Certifying the spin gap of a pentagonal antiprism in the Hubbard model

The 10 sites have one orbital each, and the 20 bonds are 1–2–…–10, 1–3, 1–9, 1–10, 2–4, 2–10, 3–5, 4–6, 5–7, 6–8, 7–9 and 8–10. The Hamiltonian is H = −t Σ hᵢⱼ + U Σ nᵢ↑nᵢ↓, where hᵢⱼ = Σσ (c†ᵢσ cⱼσ + h.c.) hops along a bond. Here t = 1 and U = 2, so energies are in units of t.

For five electrons in this finite lattice model, E(S) is the lowest energy with total spin S. Which spin lies lowest, and by how much?

Bounds are rounded outwards (lower ones down, upper ones up). Gaps and percentages come from the rounded numbers.

The one-electron levels are −4, −2.236 (twice), 0, 1 (four times) and 2.236 (twice), so five free electrons leave an open shell, with three in the two orbitals at −2.236.

S | multiplets | free electrons | E(S) ≤ (Lanczos vector)
1/2 | 3,300 | −14.71 | −13.697
3/2 | 1,848 | −12.47 | −11.795
5/2 | 252 | −7.47 | −7.472

The trial states suggest Δ = E(3/2) − E(1/2) ≈ 1.902, but a positive lower bound on Δ needs a lower bound on E(3/2) above −13.697. We minimize ⟨H⟩ over moments for which ⟨A†B⟩ is a positive semidefinite matrix, and verify the dual solution in interval arithmetic. The sector enters as ⟨A†Z⟩ = 0 for Z = Σnᵢ − 5 and the total Sᶻ − S and S⁺, which annihilate a multiplet's top state. Operators that lead to an impossible sector are set to annihilate the state. Moments are averaged over the 20 permutations of the sites that preserve H. Rung 0 draws A and B from 1, cᵢσ, nᵢ, nᵢ↑nᵢ↓, cᵢ↑cᵢ↓ and the spins Sᵢ, and each later rung adds a family, all together with adjoints, spin-rotated images and i ↔ j.

rung | added | moments | seconds | E(1/2) ≥ | E(3/2) ≥ | Δ ≥ | Δ ≤
0 | – | 53 and 53 | 0.1 | −14.709 | −12.473 | 1.224 | 2.914
1 | nᵢ↓cᵢ↑ on the 10 sites | 73 and 73 | 0.2 | −13.971 | −11.926 | 1.771 | 2.176
2 | Sᶻᵢcⱼ↑ + S⁻ᵢcⱼ↓ on the 20 bonds | 231 and 231 | 0.8 | −13.842 | −11.867 | 1.830 | 2.047
3 | Sᶻᵢcₖ↑ + S⁻ᵢcₖ↓ on the 20 pairs i, k two bonds apart | 521 and 521 | 4.1 | −13.785 | −11.836 | 1.861 | 1.990
4 | c†ᵢσ cⱼσ′ and cᵢσ cⱼσ′ on the 20 bonds | 725 and 725 | 6.5 | −13.763 | −11.824 | 1.873 | 1.968
5 | c†ⱼ↓cᵢ↑cᵢ↓ on the 20 bonds | 1056 and 1056 | 14 | −13.736 | −11.805 | 1.892 | 1.941
6 | nᵢcⱼ↑ on the 20 bonds | 1487 and 1487 | 35 | −13.722 | −11.802 | 1.895 | 1.927

Rung 0 is the first to prove Δ > 0, and the last bracket is 1.7% as wide as the expected gap. For the other spins, a certified diagonalization gives E(5/2) ≥ −7.473. So the ground state is a doublet, and these bounds put every other spin at least 1.895 higher. The differences of each rung's two lower bounds, 2.045, 1.975, 1.949, 1.939, 1.931 and 1.920 from rung 1 on, are only estimates. At rung 6, a rotation-invariant mixture with only ⟨S²⟩ ≥ 15/4 has 690 moments and gives E(3/2) ≥ −12.980, a loss of 1.178. Keeping Sᶻ = 3/2 but dropping the condition on S⁺ gives −11.802, with no loss at these digits.

Some uncertified moments at rung 6, beside the symmetry-averaged trial states', are:

moment | S = 1/2, optimum | S = 1/2, trial | S = 3/2, optimum | S = 3/2, trial
⟨Sᶻ₁⟩ | 0.050 | 0.050 | 0.150 | 0.150
⟨h₁₂⟩ | 0.871 | 0.874 | 0.520 | 0.520
⟨h₁₃⟩ | 0.581 | 0.580 | 0.715 | 0.716
electrons per orbital at −4.000 | 1.986 | 1.985 | 1.976 | 1.979
electrons per orbital at −2.236 | 1.480 | 1.486 | 1.003 | 1.002
electrons per orbital at 0.000 | 0.016 | 0.009 | 0.988 | 0.991
electrons per orbital at 1.000 | 0.007 | 0.006 | 0.006 | 0.005
electrons per orbital at 2.236 | 0.005 | 0.005 | 0.003 | 0.003

For other values of U the first rungs give these lower bounds on Δ.

U | E(1/2) ≤ | E(3/2) ≤ | difference | rung 1 | rung 2 | rung 3 | rung 4 | rung 5 | rung 6
−8 | −23.426 | −17.754 | 5.672 | 4.396 | 4.792 | 4.939 | 5.115 | 5.386 | 5.526
−2 | −16.135 | −13.413 | 2.722 | 2.514 | 2.592 | 2.633 | 2.666 | 2.705 | 2.713
1 | −14.158 | −12.104 | 2.054 | 2.012 | 2.031 | 2.041 | 2.045 | 2.051 | 2.052
4 | −12.986 | −11.321 | 1.665 | 1.336 | 1.489 | 1.557 | 1.585 | 1.626 | 1.641
8 | −12.106 | −10.739 | 1.367 | 0.748 | 1.035 | 1.142 | 1.198 | 1.251 | 1.299
16 | −11.292 | −10.209 | 1.083 | 0.201 | 0.597 | 0.727 | 0.814 | 0.862 | 0.947